Moment hierarchy for the transverse-field Ising antiferromagnet on the stacked J₁–J₂ honeycomb lattice, J = (1, 1, 1), h = 2

Spins 1/2 with Pauli matrices X, Y, Z sit on the infinite stacked J₁–J₂ honeycomb lattice (identical layers directly above each other). Its 3D cell has two sites (A1, A2), and A2(−1,0,0) is A2 shifted by (−1,0,0) cells. Each cell's eleven bonds form three symmetry classes:
class 1, J₁ = 1: A1–A2, A1–A2(−1,0,0), A1–A2(0,−1,0) (in a layer, making sheets)
class 2, J₂ = 1: A1–A1(1,0,0), A1–A1(0,1,0), A1–A1(1,−1,0), A2–A2(1,0,0), A2–A2(0,1,0), A2–A2(1,−1,0) (in a layer, making sheets)
class 3, J₃ = 1: A1–A1(0,0,1), A2–A2(0,0,1) (between layers, making chains)
H = Σ J ZᵢZⱼ − h Σ Xᵢ counts each bond once, with h = 2. Bound the ground-state energy per site, e.

Bounds and proved ranges are rounded outwards (lower ends down, upper ends up). Gaps and percentages come from the printed numbers.

Let z₁, z₂, z₃ be the means of ⟨ZZ⟩ over each class and x that of ⟨X⟩ over the sites. Then e = 1.5 z₁ + 3z₂ + z₃ − 2x. A site's X term anticommutes with its half of its bonds, of norm 5.5. Their squares add, so e ≥ −√(2² + 5.5²) ≥ −5.8524.

Any state bounds e from above. These repeat a unit along the given cell vectors, perhaps with commuting or disjoint gates on top, so that interval arithmetic can evaluate them on the infinite lattice.
optimized unit | repeated by | e ≤
four unentangled spins | (1,0,0) (0,1,1) (0,1,−1) | −2.9 + 10⁻⁶
four spins with 22 commuting gates exp(−iθSᶻSᶻ), one a bond, in local axes | (1,0,0) (0,1,1) (0,1,−1) | −2.9080
one 16-site cluster | (2,−2,0) (1,1,0) (0,0,2) | −2.9040
one 16-site cluster joined by four 4-site gates | (2,−2,0) (1,1,0) (0,0,2) | −2.9063

The matrix ⟨P†Q⟩ over any list of operators is positive semidefinite in every state. A ground state averaged over symmetries keeps its energy, so entries can be equated under translations and 24 point operations, and many vanish or coincide by spin symmetries and time reversal. Optimizing over the remaining entries, or moments, is a semidefinite program, whose dual certificate is verified in interval arithmetic. The list is centred on A1, with 1 included, and reach is the sum of an operator's sites' distances from the centre, in bonds. For example, with A1, A2, A1(1,0,0), A1(0,0,1) as sites 0 to 3, the matrix's real part includes
P \ Q | Z₀ | Z₁ | Z₂ | Z₃ | iY₀
Z₀ | 1 | z₁ | z₂ | z₃ | x
Z₁ | z₁ | 1 | z₁ | ⟨Z₁Z₃⟩ | 0
Z₂ | z₂ | z₁ | 1 | ⟨Z₂Z₃⟩ | 0
Z₃ | z₃ | ⟨Z₁Z₃⟩ | ⟨Z₂Z₃⟩ | 1 | 0
iY₀ | x | 0 | 0 | 0 | 1

rung | operators added (how many) | moments | e ≥ | relative gap to −2.9080 | uncertified z₁, z₂, z₃, x | seconds
1 | X, Y, Z to reach 1 (36); H's own bond strings to reach 1 (11) | 47 | −3.1259 | 7.5% | −0.15, −0.37, −0.79, 0.49 | <0.1
2 | X, Y, Z to reach 2 (159); H's own bond strings to reach 2 (26) | 231 | −3.0507 | 4.9% | −0.19, −0.33, −0.77, 0.50 | 0.2
3 | other Pauli strings on bonds to reach 2 (208) | 1085 | −2.9609 | 1.8% | −0.23, −0.29, −0.77, 0.49 | 2
4 | X, Y, Z to reach 3 (444); H's own bond strings to reach 4 (172) | 2747 | −2.9526 | 1.5% | −0.23, −0.29, −0.78, 0.48 | 19

Starting from rung 3's −2.9609, each group of operators is either dropped or extended by one shell, and the extensions' gains were used to choose rung 4:
operators | e ≥ if dropped | next reach (how many) | moments | e ≥ if extended
X, Y, Z | −3.0175 | 3 (444) | 1891 | −2.9543
H's own bond strings | −3.0317 | 3 (106) | 1547 | −2.9596
other Pauli strings on bonds | −3.0507 | not run | – | –
Dropping other Pauli strings on bonds costs most, 0.0898 or 170% of that rung's gap. Of the extensions that were run, that of X, Y, Z gains most, 0.0066 or 12% of that rung's gap.

Rung 4 raises the −5.8524 found by hand to −2.9526, with a separate certificate that isn't printed. So −2.9526 ≤ e ≤ −2.9080, which is 0.0080 to 0.0526 below the unentangled state's −2.9. Minimizing and maximizing a mean under rung 3 and e ≤ −2.9080 bounds it too.
symmetry-averaged mean | rung 4, uncertified | best trial state | proved range
z₁ | −0.232 | −0.277 | −0.302 to −0.121
z₂ | −0.290 | −0.277 | −0.322 to −0.235
z₃ | −0.775 | −0.827 | not run
x | 0.480 | 0.416 | 0.321 to 0.645
ZZ on A1–A2(0,0,1) (2 steps) | 0.223 | not run | 0.093 to 0.300
ZZ on A1–A2(1,−1,0) (2 steps) | 0.298 | not run | 0.113 to 0.883
ZZ on A1–A2(1,−1,1) (3 steps) | −0.293 | not run | −0.883 to −0.097
ZZ on A1–A2(0,0,2) (3 steps) | −0.217 | not run | not run

At other values of h, rung 3 and a state with commuting gates, its repeating unit and angles chosen afresh for each row, give these bounds, beside the rung's uncertified means:
h | e ≥ | e ≤ | relative gap | z₁ | z₂ | z₃ | x | ZZ on A1–A2(0,0,1)
0.5 | −2.5257 | −2.5250 | 0.028% | −0.33 | −0.33 | −0.99 | 0.10 | 0.33
1 | −2.6061 | −2.6005 | 0.22% | −0.32 | −0.32 | −0.95 | 0.22 | 0.32
1.5 | −2.7492 | −2.7275 | 0.80% | −0.28 | −0.31 | −0.88 | 0.35 | 0.28
2.5 | −3.2350 | −3.1449 | 2.9% | −0.18 | −0.27 | −0.65 | 0.60 | 0.16
3 | −3.5602 | −3.4422 | 3.4% | −0.14 | −0.24 | −0.54 | 0.70 | 0.12
4 | −4.3465 | −4.2503 | 2.3% | −0.10 | −0.15 | −0.29 | 0.87 | 0.06